Two-dimensional H₂⁺ at a bond length of 2.5: finding a lower bound with a short, complete proof

An electron moves in the xz plane around two fixed nuclei on the z axis: A, of charge 1, at z = −1.25, and B, of charge 1, at z = 1.25. Its distances are a from A and b from B. E is the ground-state energy. In atomic units, without the constant Coulomb energy between A and B,
  H = −∇²/2 + V, with V = −1/a − 1/b.
A large variational calculation gives E ≈ −2.46147 (computed), and the continuum starts at 0. The task is to prove a lower bound without a basis set.

Use the elliptic coordinates λ = 2(a + b)/5 and μ = 2(a − b)/5, and let p = λ² − μ², so that λ ≥ 1, −1 ≤ μ ≤ 1 and V = −8λ/(5p). The lowest state is unique and has no nodes, so it is a function of λ and μ that is even in μ. With Δ = ∇²,
  |∇λ|² = 16(λ² − 1)/(25p), |∇μ|² = 16(1 − μ²)/(25p), ∇λ·∇μ = 0, Δλ = 16λ/(25p), Δμ = −16μ/(25p).

The local energy of φ = exp(−S) is
  W = Hφ/φ = V + ΔS/2 − |∇S|²/2.
For any state ψ of this form, integration by parts gives ⟨ψ|H − W|ψ⟩ = ∫|∇ψ − ψ∇φ/φ|²/2 ≥ 0, so E ≥ inf W (Barta's inequality). Here S must be finite inside the region. It may have cusps, but no kink across a line, which would add a delta function to W. To be checked by hand, the proof must be short, so allow at most 20 terms in the numerator of W minus a constant, as one fraction in λ and μ. Limits are for ε → 0⁺. Proved bounds are rounded outwards.

A beam search adds simple terms to S one at a time, within that limit, with constants sized from the variational calculation. At each step it keeps up to three forms of S, judged by their gap to the computed E and the length of the numerator, and in all it tries about 120. The steps below retrace the start of the winning form, and show in hindsight that all but the last fall short of the final bound. Each new term is compared with others that are picked afterwards, from those that do clearly worse, or from the best few of those that are too long for the search.

Start with S = αλ, for which
  W = −8α²(λ² − 1)/(25p) + 8(α − 5)λ/(25p).
A search over simple configurations finds a few that bound inf W from above.
  At λ = 1 + ε, μ = 1 (at B), εW tends to C₁ = 4α/25 − 4/5, which must not be negative.
  At λ = 1.2, μ = 1 (on the axis, 0.25 from B), W is W₁ = −8α²/25 + 48α/55 − 48/11.
So inf W ≤ W₁ + 8C₁ = −8α²/25 + 592α/275 − 592/55 = −21608/3025 − 8(11α − 37)²/3025. Whatever the coefficients, that is at most −7.1.

Some candidates for a term βf, with all the coefficients optimized (computed):
  f | terms in the numerator | best β | inf W
  μ⁴/λ² | 12 | −0.71 | −3.8
  ln(1.5 − μ²) | 10 | 0.63 | −3.6
  μ² | 5 | −1.2 | −2.8
  ln(2 + λ) | 8 | no gain (meaning under about 1% of what is left to gain)
Another candidate within the limit, ln(1 + μ²), does better at this step. But the winning form has f = μ², for which Δf = 32(1 − 2μ²)/(25p), so that S = αλ + βμ² and
  W = 16β(1 − μ²)/(25p) − 8α²(λ² − 1)/(25p) + 8(α − 5)λ/(25p) − 16βμ²/(25p) − 32β²μ²(1 − μ²)/(25p).
A search over simple configurations finds a few that bound inf W from above.
  At λ = 1, μ = 0.75 (between A and B, 0.31 from B), W is W₁ = −18β²/25 + 128α/175 − 32β/175 − 128/35.
  At λ = 1.2, μ = 1 (on the axis, 0.25 from B), W is W₂ = −8α²/25 + 48α/55 − 16β/11 − 48/11.
So inf W ≤ W₁/2 + W₂/2 = −4α²/25 − 9β²/25 + 1544α/1925 − 1576β/1925 − 1544/385, which is concave. Whatever the coefficients, that is at most −2.539.

Some candidates for a term γf, with all the coefficients optimized (computed):
  f | terms in the numerator | best γ | inf W
  ln(0.5 + λ + μ) + ln(0.5 + λ − μ) | 21 | −0.039 | −2.76
  μ²/λ | 12 | 0.054 | −2.76
  ln(1 + λ² − μ²) | 19 | −0.084 | −2.74
  ln(0.5 + μ²) | 11 | −1.1 | −2.49
  ln(1.5 − μ²) | 11 | −0.18 | −2.64
The winning form has f = ln(0.5 + μ²), for which Δf = (32(1 − 2μ²)/(0.5 + μ²) + 64(μ⁴ − μ²)/(0.5 + μ²)²)/(25p), so that S = αλ + βμ² + γ ln(0.5 + μ²) and
  W = 16β(1 − μ²)/(25p) − 8α²(λ² − 1)/(25p) + 8(α − 5)λ/(25p) − 16βμ²/(25p) + 16γ(1 − μ²)/(25p(0.5 + μ²)) − 16γμ²/(25p(0.5 + μ²)) − 32γμ²(1 − μ²)/(25p(0.5 + μ²)²) − 8(1 − μ²)(2βμ + 2γμ/(0.5 + μ²))²/(25p).

Some candidates for a term δf, with all the coefficients optimized (computed):
  f | terms in the numerator | best δ | inf W
  ln(1 + λ) | 16 | −0.39 | −2.4723
  μ⁴ | 13 | 0.025 | −2.4766
  ln(λ) | 17 | −0.11 | −2.4735
  λ² | 17 | no gain
  μ⁴/λ² | 30 | 0.011 | −2.4793
  ln(1.5 + μ) + ln(1.5 − μ) | 17 | −0.074 | −2.4783
The winning form has f = ln(1 + λ), for which Δf = (16λ/(1 + λ) − 16(λ² − 1)/(1 + λ)²)/(25p), so that S = αλ + βμ² + γ ln(0.5 + μ²) + δ ln(1 + λ).
The winning form has one more term, μ⁴, which raises inf W to about −2.46194 (computed). But no short proof is found beyond this step, so stop here.
This step's optimum has α ≈ 2.78, β ≈ −0.495, γ ≈ −1.08 and δ ≈ −0.393. To leave room to round the coefficients, aim for E ≥ −2.474. No short proof of that is found, so settle for E ≥ −2.476.

Round the coefficients to fractions one at a time, optimizing the rest again. Repeat with larger denominators, and keep the shortest proof found. With S = 2.78λ − 0.495μ² − 1.08 ln(0.5 + μ²) − 0.395 ln(1 + λ),
  p(V + 2.476) = 2.476λ² − 1.6λ − 2.476μ²
  pΔS/2 = 0.8896λ − 0.1264λ/(1 + λ) + 0.1264(λ² − 1)/(1 + λ)² − 0.3168(1 − μ²) + 0.3168μ² − 0.6912(1 − μ²)/(0.5 + μ²) + 0.6912μ²/(0.5 + μ²) + 1.3824μ²(1 − μ²)/(0.5 + μ²)²
  p|∇S|²/2 = 0.32(2.78 − 0.395/(1 + λ))²(λ² − 1) + 0.32(1 − μ²)(−0.99μ − 2.16μ/(0.5 + μ²))²
The variables separate, as p(W + 2.476) = F + G with
  F = −0.7104λ + 2.476λ² − 0.1264λ/(1 + λ) + 0.1264(λ² − 1)/(1 + λ)² − 0.32(2.78 − 0.395/(1 + λ))²(λ² − 1)
  G = −0.3168(1 − μ²) − 2.1592μ² − 0.6912(1 − μ²)/(0.5 + μ²) + 0.6912μ²/(0.5 + μ²) + 1.3824μ²(1 − μ²)/(0.5 + μ²)² − 0.32(1 − μ²)(−0.99μ − 2.16μ/(0.5 + μ²))²
Numerically, F is lowest near λ = 1.00, at 1.70240, and G near μ = 0.93, at −1.70146. As p > 0, it is enough to prove F ≥ 1.702 and G ≥ −1.702.
Clearing the denominators of F,
  N = 125000(1 + λ)(F − 1.702) = −1021 + 1345λ − 588λ² + 364λ³
Put λ = 1 + v, with v ≥ 0. Then
  N = 100 + 1261v + 504v² + 364v³
Clearing the denominators of G,
  M = 62500(1 + 2μ²)²(1.702 + G) = 175 + 12828μ² + 29070μ⁴ − 118456μ⁶ + 78408μ⁸
Using the symmetry, take 0 ≤ μ ≤ 1. Then
  M = 175 + 12828μ² + 29070μ⁴ − 118456μ⁶ + 78408μ⁸
    Its terms come closest to cancelling near μ² = 0.87, so try simple squares, including some that are small there, and choose among them by linear programming:
    = 1440μ²(3 − 4μ⁴)² + 370μ⁴(4 − 5μ²)² + (1 − μ²)³(143 + 33μ² + 69120μ⁴)/3 + 382/3 + 116μ⁶/3 + 49μ⁸
In the final forms, every term is a product of squares and of factors that are nonnegative in the allowed ranges, so W ≥ −2.476 everywhere, and E ≥ −2.476.